A trapped atom with Weyl spin–orbit coupling

A spin-½ particle in three continuum dimensions has H = ½p² + ½r² + 0.25σ·p + 0.1σ·L, with Pauli matrices σ and ħ = m = 1. Enclose E, the lowest level of total angular momentum J = 5/2.

Bounds, including intermediate ones, are rounded outwards (lower ones down, upper ones up). Relative gaps and percentages come from the printed numbers.

The oscillator states (n, ℓ) in this sector have ℓ = 2 or 3, and energy 2n + ℓ + 3/2. On them σ·L = 2 and −4. The term in σ·p joins (n, 2) to (n, 3), with the squared element 0.0625(n + 7/2), and (n, 3) to (n + 1, 2), with 0.0625(n + 1). The sector is a chain with energies aᵢ and bonds bᵢ from i to i + 1:
i | n, ℓ | aᵢ | bᵢ²
0 | 0, 2 | 3.7 | 7/32
1 | 0, 3 | 4.1 | 0.0625
2 | 1, 2 | 5.7 | 9/32
3 | 1, 3 | 6.1 | 0.125
4 | 2, 2 | 7.7 | 0.34375
5 | 2, 3 | 8.1 | 0.1875
6 | 3, 2 | 9.7 | 0.40625

Cutting the chain gives upper bounds. For lower bounds, Cauchy–Schwarz trades each bond b of the tail for shifts −w and −b²/w of its two sites. If the tail then stays above ε, there are at most as many levels below ε as negative pivots dᵢ = aᵢ − ε − bᵢ²/dᵢ₊₁.

Keep 3 sites, with w alternating between 0.11 and 0.032 from b₂ on. Site 3 becomes 6.1 − 0.032 − (9/32)/0.11 ≥ 3.51118, and site 4 becomes 7.7 − 0.11 − 0.125/0.032 ≥ 3.68375. Every two sites these rise by 1.4 and 0.047. At ε = 3.38256:
  d₂ = 2.31744 − 0.11 ≈ 2.20744
  d₁ = 0.71744 − 0.0625/2.20744 ≈ 0.68912666
  d₀ = 0.31744 − (7/32)/0.68912666 ≈ 0.0000092
With no negative pivots, E ≥ 3.38256. The plain cut at ε = 3.38299 has
  d₂ = 2.31701
  d₁ = 0.71701 − 0.0625/2.31701 ≈ 0.6900356
  d₀ = 0.31701 − (7/32)/0.6900356 ≈ −0.0000026
With one negative pivot, E ≤ 3.38299.

Keep 5 sites, with w alternating between 0.074 and 0.032 from b₄ on. Site 5 becomes 8.1 − 0.032 − 0.34375/0.074 ≥ 3.422729729, and site 6 becomes 9.7 − 0.074 − 0.1875/0.032 ≥ 3.766625000. Every two sites these rise by 1.2 and 0.047. At ε = 3.382587867:
  d₄ = 4.317412133 − 0.074 ≈ 4.24341
  d₃ = 2.717412133 − 0.125/4.24341 ≈ 2.6879547
  d₂ = 2.317412133 − (9/32)/2.6879547 ≈ 2.21277867
  d₁ = 0.717412133 − 0.0625/2.21277867 ≈ 0.689167103
  d₀ = 0.317412133 − (7/32)/0.689167103 ≈ 0.00000000023
With no negative pivots, E ≥ 3.382587867. The plain cut at ε = 3.382587946 has
  d₄ = 4.317412054
  d₃ = 2.717412054 − 0.125/4.31741205 ≈ 2.688459524
  d₂ = 2.317412054 − (9/32)/2.688459524 ≈ 2.2127982417
  d₁ = 0.717412054 − 0.0625/2.2127982417 ≈ 0.689167273784
  d₀ = 0.317412054 − (7/32)/0.689167273784 ≈ −0.00000000011
With one negative pivot, E ≤ 3.382587946.

In exact arithmetic, with gaps relative to the oscillator energy 1:
sites | first w | lower | upper | relative gap | seconds
1 | 0.32 | 3.37 | 3.71 | 0.34 | 0.03
2 | 0.032 | 3.3814 | 3.3914 | 0.010 | 0.03
3 | 0.11 | 3.38256 | 3.38299 | 4.3e-4 | 0.04
4 | 0.032 | 3.3825874 | 3.3825925 | 5.1e-6 | 0.03
5 | 0.074 | 3.382587867 | 3.382587946 | 7.9e-8 | 0.04

The eigenstate's weights on sites 0 to 4 are about 0.6818, 0.3140, 0.0040, 1.6e-4 and 1.1e-6 (uncertified). Second-order perturbation theory from site 0 gives 3.7 − (7/32)/0.4 ≈ 3.153, which is below the best lower bound by 23% of 1.

The lowest level at four values of J:
J | without σ·p | lower | upper
1/2 | 1.5 | 1.39304 | 1.39305
3/2 | 2.6 | 2.39780 | 2.39781
5/2 | 3.7 | 3.38258 | 3.38259
7/2 | 4.8 | 4.34918 | 4.34919
Of these, J = 1/2 is the lowest.